Casimir bounds for a Heisenberg magnet on a triangle with a tail

Site i has spin sᵢ and spin vector Sᵢ (ħ = 1). Enclose the lowest eigenvalue E₀ of
  (a) H = 2S₁·S₂ + S₁·S₃ + 2S₂·S₃ + S₃·S₄, with all spins 1
  (b) H = 3S₁·S₂ + 3S₁·S₃ + 3S₂·S₃ + 2S₃·S₄, with all spins 1
  (c) H = S₁·S₂ + 2S₁·S₃ + 2S₂·S₃ + 3S₃·S₄, with spin 1/2 on sites 1, 2 and 4; 3/2 on site 3

(a) Giving each term its own lowest eigenvalue, E₀ ≥ −12. Larger blocks can do better, and the addition of angular momenta solves some of them.

If the spins of two groups of sites add up to p ≥ q, the scalar product of their spin vectors is at least −q(p + 1). Allowing stars (a site with some of its neighbours), write H as the sum of the left sides in
  S₁·S₂ ≥ −1·2 = −2
  S₂·(S₁ + S₃) ≥ −1·3 = −3
  S₃·(S₁ + S₂ + S₄) ≥ −1·4 = −4
The shared terms add up: 1 + 1 = 2 for S₁·S₂, S₂·S₃. So E₀ ≥ −9.

Over all pairs of a group with total spin S, Σ Sᵢ·Sⱼ = [S(S+1) − Σ sᵢ(sᵢ+1)]/2. Allowing fully connected groups, write H as the sum of the left sides in
  S₁·S₂ ≥ −2
  S₃·(S₂ + S₄) ≥ −3
  S₁·S₂ + S₁·S₃ + S₂·S₃ ≥ (0 − 3·2)/2 = −3
Here 1 + 1 = 2 for S₁·S₂, S₂·S₃. So E₀ ≥ −8.

For an upper bound, take the state with
  S₂ + S₄ (spin 2) and S₁ + S₃ (spin 2) coupled to spin 0, with scalar product −6
In a group of sites at its largest spin p, Sᵢ acts as sᵢ/p times the group's spin, and an inner bond gives sᵢsⱼ. This gives ⟨H⟩ = 2·(−3/2) + 1 + 2·(−3/2) − 3/2 = −13/2 = −6.5.

Hence −8 ≤ E₀ ≤ −6.5, a gap of 23% of the trial energy's depth below the spectrum's mean (at 0). Numerically (uncertified) E₀ ≈ −6.6458, so the lower bound has 90% of the slack.

(b) Term by term, E₀ ≥ −22.

Allowing stars, write H as the sum of the left sides in
  S₁·S₂ ≥ −2
  S₁·(S₂ + S₃) ≥ −3
  S₂·(S₁ + S₃) ≥ −3
  2S₃·(S₁ + S₂ + S₄) ≥ −2·1·4 = −8
Here 1 + 1 + 1 = 3 for S₁·S₂; 1 + 2 = 3 for S₁·S₃, S₂·S₃. So E₀ ≥ −16.

Allowing fully connected groups, write H as the sum of the left sides in
  2S₃·S₄ ≥ −2·1·2 = −4
  3[S₁·S₂ + S₁·S₃ + S₂·S₃] ≥ 3(0 − 3·2)/2 = −9
So E₀ ≥ −13.

For an upper bound, take the state with
  the singlets S₁·S₂ = S₃·S₄ = −2
A bond between separate factors of the state gives ⟨Sᵢᶻ⟩⟨Sⱼᶻ⟩. This gives ⟨H⟩ = 3·(−2) + 2·(−2) = −10.

Hence −13 ≤ E₀ ≤ −10, a gap of 30% of the trial energy's depth below the spectrum's mean (at 0). Numerically E₀ ≈ −10.5849, so the lower bound has 81% of the slack.

(c) Term by term, E₀ ≥ −19/2.

Allowing stars, write H as the sum of the left sides in
  (3/2)S₃·S₄ ≥ −(3/2)·(1/2)·(5/2) = −15/8
  (1/2)S₁·(S₂ + S₃) ≥ −(1/2)·(1/2)·3 = −3/4
  (1/2)S₂·(S₁ + S₃) ≥ −3/4
  (3/2)S₃·(S₁ + S₂ + S₄) ≥ −(3/2)·(3/2)·(5/2) = −45/8
Here 3/2 + 3/2 = 3 for S₃·S₄; 1/2 + 1/2 = 1 for S₁·S₂; 1/2 + 3/2 = 2 for S₁·S₃, S₂·S₃. So E₀ ≥ −9.

Allowing fully connected groups, write H as the sum of the left sides in
  2S₃·S₄ ≥ −2·(1/2)·(5/2) = −5/2
  S₃·(S₁ + S₂ + S₄) ≥ −(3/2)·(5/2) = −15/4
  S₁·S₂ + S₁·S₃ + S₂·S₃ ≥ (3/4 − 2·(3/4) − 15/4)/2 = −9/4
Here 2 + 1 = 3 for S₃·S₄; 1 + 1 = 2 for S₁·S₃, S₂·S₃. So E₀ ≥ −17/2 = −8.5.

For an upper bound, take the state with
  S₁ + S₂ + S₄ (spin 3/2) and S₃ coupled to spin 0, with scalar product −15/4
This gives ⟨H⟩ = 1/4 + 2·(−5/4) + 2·(−5/4) + 3·(−5/4) = −17/2 = −8.5. The bounds meet, so E₀ = −17/2 = −8.5.